Barta bounds for the 4fφ level of He⁺ beside an antiproton at R = 4

An electron in ℝ³ has H = −½Δ − 2/r_A + 1/r_B in atomic units, with A and B fixed 4 apart. With ξ = (r_A+r_B)/4 and η = (r_B−r_A)/4, 4fφ is ρ³e^(3iφ)f(ξ)g(η), in cylindrical ρ and φ, where f has no node and g has no node. We enclose its energy E without any integral.

Bounds are rounded outwards (lower ones down, upper ones up). Gaps come from the printed bounds.

For E = −(1/8)p², 2r_Ar_B(H−E) acts on fg as the sum of
X = −(ξ²−1)∂² − 8ξ∂ + p²(ξ²−1) − 4ξ and Y = −(1−η²)∂² + 8η∂ + p²(1−η²) − 12η.
X's lowest eigenvalue α and Y's lowest β grow with p and cancel at 4fφ, so α + β ≥ 0 at some p proves E ≥ −(1/8)p². By Barta's inequality they lie within the ranges of Xf/f and Yg/g for positive trial functions.

From below, take p = 0.5319, t = (ξ−1)/(ξ+1) in [0,1), and f = (ξ+1)^(−0.2398) e^(−0.5319ξ)h(t). Then Xf/f has the term (1.0638×3.7602 − 4)ξ ≥ 0.00010076, and the rest is 1.2143 + 0.6619t − [t(1−t)²h″ + (4 − 4.6072t − 1.5204t²)h′]/h. Put h = exp(∫v dt) with v = −0.1081. That makes the rest
1.6467 + 0.1522t − 0.1410t² − 0.0117t³,
whose turning and end values are 1.6467 at t = 0, 1.6861 at 0.51 and 1.6462 at 1. Adding the ξ term's 0.00010076, α ≥ 1.646.
Put g = exp(∫v dη) with v = 1.4325 − 0.1379η. Then Yg/g = 0.2829 − 12η − 0.2829η² − (1−η²)(1.9142 − 0.3951η + 0.0190η²) + 8η(1.4325 − 0.1379η)
= −1.6312 − 0.1449η + 0.5090η² − 0.3951η³ + 0.0190η⁴,
whose turning and end values are −0.5632 at η = −1, −1.6431 at 0.18, −1.6141 at 0.72 and −1.6432 at 1. So β ≥ −1.644, α + β ≥ 0.002, and E ≥ −(1/8)(0.5319)² ≥ −0.03537. Here and below, coefficients are shown rounded, but each step and value uses the exact ones.

From above, take p = 0.529, and f = (ξ+1)^(−0.22) e^(−0.529ξ)h(t). Then Xf/f has the term (1.058×3.78 − 4)ξ ≤ −0.00076, and the rest is 1.1128 + 0.6116t − [t(1−t)²h″ + (4 − 4.556t − 1.56t²)h′]/h. Put h = exp(∫v dt) with v = −0.09. That makes the rest
1.4728 + 0.1935t − 0.1242t² − 0.0081t³,
whose turning and end values are 1.4728 at t = 0, 1.5446 at 0.73 and 1.5339 at 1. Adding the ξ term's −0.00076, α ≤ 1.544.
Put g = exp(∫v dη) with v = 1.47 − 0.23η. Then Yg/g = 0.2798 − 12η − 0.2798η² − (1−η²)(1.9309 − 0.6762η + 0.0529η²) + 8η(1.47 − 0.23η)
= −1.6511 + 0.4362η − 0.2418η² − 0.6762η³ + 0.0529η⁴,
whose turning and end values are −1.6000 at η = −1, −1.8475 at −0.58, −1.5560 at 0.36 and −2.0800 at 1. So β ≤ −1.556, α + β ≤ −0.012, and E ≤ −(1/8)(0.529)² ≤ −0.03498.

At p = 0.5319, α's floor 1.646 becomes 1.21 without the coefficient −0.1081. At p = 0.5319, β's floor −1.644 becomes −13.11 without the coefficient 1.4325 and −1.82 without the coefficient −0.1379.

Tuning p and the polynomials in the two exponents, of the listed degrees in t and η, gives these bounds on E. It starts from a fit to the finite-difference results below. The slack is how far the floors lie under α and β at the true p.
degrees | lower | upper | gap/(−E) | slack under α, β | time
0, 0 | −0.126 | −0.011 | 327% | 0.4, 10 | 3 ms
0, 1 | −0.0374 | −0.0312 | 18% | 0.4, 0.1 | 30 ms
1, 2 | −0.03536 | −0.03503 | 0.94% | 0.03, 0.02 | 50 ms
1, 3 | −0.03530 | −0.03517 | 0.37% | 0.03, 0.002 | 60 ms
2, 4 | −0.0352057 | −0.0352025 | 0.0091% | 5×10⁻⁶, 0.0003 | 70 ms
3, 6 | −0.035204702 | −0.035204616 | 0.00024% | 1×10⁻⁶, 7×10⁻⁶ | 90 ms

Finite differences, uncertified, give E ≈ −0.0352047 and α = −β ≈ 1.621. At degree 2, the best Yg/g touches its floor at 0.19 (weight 0.87) and 1.00 (weight 0.13), the weights being the Lagrange multipliers of the search for the highest floor. As a distribution these have ⟨η⟩ = 0.30 and ⟨η²⟩ = 0.16, against the true 0.29 and 0.17.